Four estimates tested against bounds for the quantum Blume–Capel model on a tetrahedron

The bonds ⟨ij⟩ are 1–2, 1–3, 1–4, 2–3, 2–4, 3–4. For spins 1, H = Σ J SᵢᶻSⱼᶻ + Σ D (Sᵢᶻ)² − Σ h Sᵢˣ. On which side of the lowest eigenvalue E₀ do the usual estimates from three moments of a state φ fall?
  J = −1; D = 1; h = 4; φ is built from a configuration of lowest energy

Bounds are rounded outwards (lower ones down, upper ones up), while estimates and Ritz values are rounded to the nearest. Percentages come from the rounded numbers as printed.

To avoid roots, write each coefficient as ψ times √2 for every site with Sᶻ = 0. No off-diagonal element is positive, so by Perron–Frobenius some ground state is nonnegative and has every symmetry. Up to the site permutations (1 2 3 4) and (1 2), and flipping all spins, the amplitudes (with their weights) are ψ₁ on ↑↑↑↑ (2), ψ₂ on ↑↑↑0 (16), ψ₃ on ↑↑↑↓ (8), ψ₄ on ↑↑00 (48), ψ₅ on ↑↑0↓ (48), ψ₆ on ↑↑↓↓ (6), ψ₇ on ↑000 (64), ψ₈ on ↑00↓ (48), ψ₉ on 0000 (16). The weight w counts the configurations that share an amplitude, times 2 for each site with Sᶻ = 0. H is symmetric for the squared norm Σ wψ², and ⟨H⟩ = Σ wψ(Hψ)/Σ wψ². On the amplitudes, H acts as
  (Hψ)₁ = −2ψ₁ − 16ψ₂
  (Hψ)₂ = −2ψ₁ − 2ψ₃ − 12ψ₄
  (Hψ)₃ = −4ψ₂ + 4ψ₃ − 12ψ₅
  (Hψ)₄ = −4ψ₂ + ψ₄ − 4ψ₅ − 8ψ₇
  (Hψ)₅ = −2ψ₃ − 4ψ₄ + 4ψ₅ − 2ψ₆ − 8ψ₈
  (Hψ)₆ = −16ψ₅ + 6ψ₆
  (Hψ)₇ = −6ψ₄ + ψ₇ − 6ψ₈ − 4ψ₉
  (Hψ)₈ = −8ψ₅ − 8ψ₇ + 3ψ₈
  (Hψ)₉ = −16ψ₇

φ = (1, 0, 0, 0, 0, 0, 0, 0, 0) has Hφ = (−2, −2, 0, 0, 0, 0, 0, 0, 0) and H²φ = (36, 4, 8, 8, 0, 0, 0, 0, 0). Its means of H, H² and H³ are −4/2, 72/2, −272/2, so its energy is η = −2, with variance σ² = 32 and third central moment κ = 64. In the span of φ and Hφ, the Ritz values are η + y ± √(y² + σ²) with y = κ/(2σ²), here −1 ± √(1 + 32) ≈ −6.745, 4.745, and φ's squared overlap with the lower state is p = [1 + y/√(y² + σ²)]/2 ≈ 0.587.

For any positive ψ, the lowest level is a weighted average of the entry-by-entry ratios Hψ/ψ, as the overlap of ψ with that nonnegative ground state shows. So the least ratio is a lower bound (Barta), while ⟨H⟩ is an upper bound. ψ = (51, 39, 25, 34, 24, 19, 34, 27, 38) gives Hψ = (−726, −560, −344, −490, −344, −270, −484, −383, −544), with ratios of about −14.24, −14.36, −13.76, −14.41, −14.33, −14.21, −14.24, −14.19, −14.32. The least gives E₀ ≥ −245/17 ≥ −14.4118, and ⟨H⟩ = (−74052 − 349440 − 68800 − 799680 − 396288 − 30780 − 1053184 − 496368 − 330752)/(5202 + 24336 + 5000 + 55488 + 27648 + 2166 + 73984 + 34992 + 23104) ≤ −14.2876.

Hence −14.4118 ≤ E₀ ≤ −14.2876, a gap of 1.0% of the trial energy's depth below the best unsymmetrized configuration (at −2). Numerically (uncertified) E₀ ≈ −14.2884, so the lower bound has over 99% of the slack.

Set against that enclosure, the estimates from φ (with the Ritz values and p unrounded) are
  Weinstein, η − σ: −7.657, above E₀
  Temple, η − σ²/(β − η) with the upper Ritz value for β: −6.745, above E₀
  Davidson, which multiplies the lower Ritz value's gain on η by 2 − p: −8.704, above E₀
  connected moments, η − σ⁴/κ: −18.000, below E₀
Temple's formula has returned the lower Ritz value, an upper bound: it needs a β that is at most the second level. Weinstein's interval η ± σ always holds some level, but here not the lowest.